⁶⁷Ge in the p3/2–f5/2–p1/2 shell model with a quadrupole force, spin 5/2

⁶⁷Ge is modelled as four protons and seven neutrons outside an inert ⁵⁶Ni core, in the finite basis of the orbits 1p3/2, 0f5/2 and 1p1/2 at ε = 0, 0.8 and 1.1 MeV. They interact only through the force −0.1 MeV·(r₁r₂/b²)² P₂(cos θ₁₂) between distinct nucleons, for oscillator orbitals of length b. Bound E, the lowest of the 7,374 levels with spin I = 5/2.

Bounds are rounded outwards (lower ones down, upper ones up). Gaps come from the printed numbers, and each set of other percentages is rounded to sum to 100%, counting any unlisted rest.

Diagonal elements of the interaction V, in MeV:
p3/2–p3/2, J = 0…3: −0.41, −0.08, 0.24, −0.08
p3/2–f5/2, J = 1…4: −0.35, 0.10, 0.20, −0.15 (T = 0) and −0.30, −0.01, 0.31, −0.08 (T = 1)
p3/2–p1/2, J = 1, 2: −0.41, −0.08 (T = 0) and 0.41, 0.08 (T = 1)
f5/2–f5/2, J = 0…5: −0.46, −0.30, −0.05, 0.19, 0.23, −0.17
f5/2–p1/2, J = 2, 3: 0.06, −0.28 (T = 0) and −0.06, 0.28 (T = 1)
p1/2–p1/2, J = 0, 1: 0, 0
Between J = 0 pairs in p3/2, f5/2, p1/2, V ≈ [−0.41, −0.10, −0.57; −0.10, −0.46, −0.48; −0.57, −0.48, 0].

Average over all determinants of protons (p3/2)⁴, neutrons (p3/2)⁴ (f5/2)³. Pair counts times means of the unrounded V, isospin 0 then 1, are 10·(−0.081) + 18·0.135 for p3/2–p3/2, 6·(−0.020) + 18·0.020 for p3/2–f5/2 and 3·0.093 for f5/2–f5/2. With Σε = 2.4, this centroid, taken without regard to spin, is 4.54.

H is the sum over 55 pairs of V + (ε₁ + ε₂)/10, whose lowest eigenvalues, with their (J, T), are at least −0.945 (0, 1), −0.917 (1, 0), −0.754 (1, 0) and −0.643 (2, 0). So E ≥ 55·(−0.945) ≥ −51.98. By Sasaki's bound one pair state holds at most (11 − 1)/2 = 5 pairs, so filling the multiplets gives E ≥ 15·(−0.945) + 15·(−0.917) + 15·(−0.754) + 10·(−0.643) ≥ −45.67.

Minimizing ⟨H⟩ over two-body density matrices that obey necessary conditions gives a lower bound. Coupled to good angular momentum, the matrix has 63 entries, with ⟨I²⟩ = 35/4 (which fixes the spin only on average) and ⟨T²⟩ ≥ 15/4. D, Q and G require ⟨O†O⟩ ≥ 0 for O = aa, a†a† and a†a, and T1 and T2 require ⟨O†O + OO†⟩ ≥ 0 for a†a†a† and a†a†a, in blocks labelled by the rank and isospin of O. Where a row's optimum clearly violates a block not yet imposed, one is named. The last row gives up isospin averaging, to fix exactly Z = 4 valence protons.
conditions | blocks, largest size | E ≥ | gap | violated eigenvalue | time
D | 10, 5 | −35.27 | 690% | G(1, 0): −6.9 | 20 ms
DQ | 20, 5 | −33.61 | 657% | G(1, 0): −4.5 | 40 ms
DG | 22, 8 | −7.64 | 142% | T1(1/2, 1/2): −0.35 | 70 ms
DQG | 32, 8 | −7.64 | 142% | T1(1/2, 1/2): −0.35 | 70 ms
+T1 | 45, 22 | −3.17 | 53% | T2(3/2, 1/2): −0.10 | 0.2 s
+T2 | 60, 66 | −2.32 | 36% | – | 1 s
+sharp Z | 64, 130 | −1.53 | 20% | – | 16 s
From above, diagonalization (34,971 states, 3 s) gives −0.50. So −1.53 ≤ E ≤ −0.50 MeV, with the lower bound from the +sharp Z row, whose own certificate isn't printed. Gaps to that upper bound are shares of 5.04 MeV, the trial state's gain below the centroid.

In the trial state, the DQG certificate's squares make up its gap of 7.14 MeV (D 61%, G 39%). Of its 12 G blocks, these matter most. Listed, from unrounded values, are the lowest eigenvalue at the DQ optimum, the MeV lost if the block is dropped, its squares' value in the trial state, and the main transitions in its leading square (where that is well determined).
block | eigenvalue | loss | value | transitions
(1, 0) | −4.50 | 2.4 | 0.49 | 62% f5/2→p3/2, 29% p3/2→p3/2, 7% p1/2→p1/2
(1, 1) | −1.89 | 2.1 | 1.26 | 32% f5/2→p3/2, 29% p1/2→p1/2, 21% f5/2→f5/2
(0, 0) | 4.19 | 0.34 | 0.12 | –
(2, 0) | −4.29 | 0.17 | 0.39 | 35% f5/2→p3/2, 16% f5/2→f5/2, 16% p1/2→p3/2
(3, 0) | −4.10 | 0.053 | 0.13 | 38% f5/2→f5/2, 28% p1/2→f5/2, 19% f5/2→p1/2
(4, 0) | −1.87 | 0.050 | 0.18 | 54% f5/2→p3/2, 40% p3/2→f5/2, 6% f5/2→f5/2
(0, 1) | −1.84 | 0.029 | 0.08 | 54% p1/2→p1/2, 46% p3/2→p3/2
(2, 1) | −1.10 | 0.011 | 0.13 | 26% p1/2→p3/2, 22% p1/2→f5/2, 18% p3/2→p1/2

The orbits' occupations (uncertified), and the number of pairs in the fullest J = 0 isotriplet:
optimum | p3/2 | f5/2 | p1/2 | pairs
DQ | 4.00 | 5.00 | 2.00 | 35.45
DQG | 3.86 | 5.64 | 1.50 | 2.87
+T1 | 4.84 | 5.47 | 0.69 | 2.22
+T2 | 5.14 | 5.32 | 0.54 | 1.88
diagonalization | 4.88 | 5.23 | 0.89 | 1.62

With ⟨H⟩ ≤ −0.5 added, the last rung proves that the lowest state has, on average, 3.42 to 6.36 nucleons in p3/2, 3.64 to 6.81 in f5/2 and 0.17 to 2.09 in p1/2. So p3/2 holds at least 1.64 fewer than the 8 of simple filling.